Casimir inequalities for the spin-½ Heisenberg ladder with unequal legs

Each cell n ∈ ℤ has spins aₙ and bₙ of length ½ (ħ = 1), and

H = Σₙ [2 aₙ·aₙ₊₁ + bₙ·bₙ₊₁ − 4 aₙ·bₙ].

Bound the ground-state energy per cell, e, in exact rationals by adding angular momenta.

Bounds and percentage ranges are rounded outwards (lower ends down, upper ends up). The gap and percentages come from the printed bounds.

Averaged over n, let x = ⟨aₙ·aₙ₊₁⟩, y = ⟨bₙ·bₙ₊₁⟩ and z = ⟨aₙ·bₙ⟩, so that e = 2x + y − 4z. A block here is two groups of spins, with one coupling inside each and one between them. The pairs in a group of total length A add up to [A(A + 1) − Σs(s + 1)]/2, and groups of lengths A ≥ B have a scalar product in [−B(A + 1), AB]. A block's lowest level is a linear inequality on the means, and a linear program combines these.

Single bonds give x ≥ −3/4, y ≥ −3/4 and z ≤ 1/4, so e ≥ −3/2 − 3/4 − 1 = −13/4 = −3.25.

Blocks of three spins:
- a₂·(a₁ + a₃) ≥ −½×(1 + 1), so x ≥ −1/2 (the last optimum had −3/4).
- b₂·(b₁ + b₃) ≥ −½×(1 + 1), so y ≥ −1/2 (was −3/4).
Then e = 2x + y − 4z ≥ −1 − 1/2 − 1 = −5/2 = −2.5. An optimal point is x = −1/2, y = −1/2, z = 1/4. Such blocks of four, five or six gain nothing in x, y and z alone.

All two-group blocks of up to six among seven consecutive spins (ordered a₁, b₁, a₂, …), with 10 unknowns, stay at −5/2.

From above, take products of blocks in which two groups at full length are coupled to their least total spin. The projection theorem gives the moments, and a bond between blocks has their product. Periods of 1, 2, 3 and 4 cells were searched.
- Single spins, repeated every two cells: point a₁, b₁ up and a₂, b₂ down. Then x = −1/4, y = −1/4 and z = 1/4, so e ≤ −7/4 = −1.75.
- Pairs: nothing lower was found.
- Up to five spins: nothing lower was found.

Numerically, weighted clusters of 13 spins certify e ≥ −2.151 (2 s for the best cluster tried), and a matrix-product state of bond dimension 32 certifies e ≤ −2.123 (0.8 s). The gap between the rational bounds −5/2 and −7/4 is 0.750, about 35% of |e| ≈ 2.123. By the numerical bounds, the rational lower bound's own error is 46 to 51% of that gap.

The matrix-product state has x = −0.393, y = −0.389 and z = 0.237 (uncertified). Its excess over −5/2 is the sum of each inequality's slack times its multiplier:

inequality | slack | multiplier | product
x ≥ −1/2 | 0.107 | 2 | 0.214
y ≥ −1/2 | 0.111 | 1 | 0.111
z ≤ 1/4 | 0.013 | 4 | 0.052

These products, from the rounded means, add up to 0.377.